How low can the lattice energy of rigid-ion BaMnF₄ be, over all crystal structures?

Ions are modelled as classical hard spheres with central point charges: Ba²⁺ of radius 1.4 Å, Mn²⁺ of radius 0.85 Å and F⁻ of radius 1.35 Å. Two ions that don't overlap have the energy Z_i Z_j/r, with r in Å, so the unit is e²/(4πε₀ Å), about 14.4 eV. The radii only define a model, which needn't reproduce a real compound. Bound E₀, the infimum of the Ewald energy per formula unit over all periodic arrangements with the composition BaMnF₄, at any density and with any cell.

Bounds are rounded outwards (lower ones down, upper ones up), and the separate crystals' energies up. Gaps come from the printed bounds, as does the final percentage saved, which is rounded up.

Onsager spreads each charge over its ion's surface. By Newton's theorem no pair energy changes, and the total with the self-energies Z²/(2R) is a nonnegative field energy. So E₀ ≥ −(4/1.4 + 4/0.85 + 4/1.35)/2 ≈ −(2.8571 + 4.7059 + 2.963)/2 ≥ −5.27. Shells of like sign may overlap, since that only lowers their repulsion. So the cations' shells can grow by δ if the anions' shrink by δ. The best δ solves 4/(1.4 + δ)² + 4/(0.85 + δ)² = 4/(1.35 − δ)², and δ = 0.36 gives E₀ ≥ −(4/1.76 + 4/1.21 + 4/0.99)/2 ≈ −(2.2727 + 3.3058 + 4.0404)/2 ≥ −4.810.

The contact distances are Ba–Ba 2.8, Ba–Mn 2.25, Ba–F 2.75, Mn–Mn 1.7, Mn–F 2.2, F–F 2.7, and the radius ratios are 1.04 and 0.63. Each structure type (or its antitype) below has its free parameters tuned within a range and is shrunk until ions touch. Only the nearest shells are listed.
type | F around Ba | F around Mn | touching, to 0.5% | volume (Å³) | E, at most
zircon (c/a = 0.98) | 8 at 2.75–2.76, 8 at 5.24 | 4 at 2.20, 8 at 4.38 | Ba–F, Mn–F | 139 | −3.823
TlAlF₄ (c/a = 1.61) | 8 at 3.39, 8 at 4.18 | 6 at 2.20, 18 at 4.90–4.92 | Mn–F, F–F | 138 | −3.644
The first is I4₁/amd (origin choice 1) with a = 8.274 and c/a = 0.983, Ba at (0, 0, 0), Mn at (0, 0, 1/2), F at (0, 0.17, 0.292). Separate crystals, BaF₂ (fluorite type, −1.832) + MnF₂ (rutile type, −2.186), give −4.018, which is lower.
The zircon type lies 0.987 above the better smearing bound. No shells overlap in it, so all of that is field energy.

More generally, replace each pair energy by a smooth h_ij(r) that is no larger beyond contact. If the matrix of Fourier transforms ĥ_ij(k) is positive semidefinite, the sum of h over all pairs and self-pairs is a sum of squares over k, so E₀ ≥ −[h_BaBa(0) + h_MnMn(0) + 4h_FF(0)]/2. A semidefinite program takes h_ij as a Gaussian-smoothed pair energy plus a polynomial in r² times a Gaussian, and interval arithmetic verifies it. Its dual is the relaxed optimum, a set of neighbour shells (uncertified, and counted only above 0.02 neighbours) that no crystal need have. Gaps are relative to the best lattice energy found.
method | F touching Ba | F touching Mn | h_BaBa(0), h_MnMn(0), h_FF(0) | lower bound | gap | seconds (per Gaussian width)
ionic radii | – | – | 2.857, 4.706, 0.741 | −5.27 | 31% | –
shifted radii | – | – | 2.273, 3.306, 1.010 | −4.810 | 20% | –
degree 3 | 11.8 | 12.9 | 2.117, 2.952, 0.958 | −4.451 | 11% | 1.4
degree 7 | 8.9 | 11.8 | 1.976, 2.744, 0.974 | −4.308 | 7.2% | 2.0
degree 15 | 9.3 | 11.3 | 1.9430, 2.6912, 0.9891 | −4.296 | 6.9% | 2.7
degree 23 | 9.29 | 11.3 | 1.944, 2.694, 0.988 | −4.295 | 6.9% | 5.8
So −4.295 ≤ E₀ ≤ −4.018.

nearest shells | relaxed optimum | zircon type
Ba around Ba | 0.59 at 4.38, 9.45 at 5.98 | 4 at 4.61, 8 at 7.12
Mn around Ba | 8.64 at 3.78, 14.1 at 6.52 | 2 at 4.07, 4 at 4.61
F around Ba | 9.29 at 2.75, 9.31 at 4.58 | 8 at 2.75–2.76, 8 at 5.24
Mn around Mn | 6.61 at 3.18, 8.17 at 4.81 | 4 at 4.61, 8 at 7.12
F around Mn | 11.3 at 2.20, 11.1 at 3.93 | 4 at 2.20, 8 at 4.38
F around F | 9.79 at 2.70, 18.6 at 4.23 | 1 at 2.81, 1 at 3.02
Without the hard cores between like charges, the bound falls to −4.309, and the optimum has F–F pairs at 2.63.

So forming BaMnF₄ from the separate crystals above can save at most 6.9% of their lattice energy.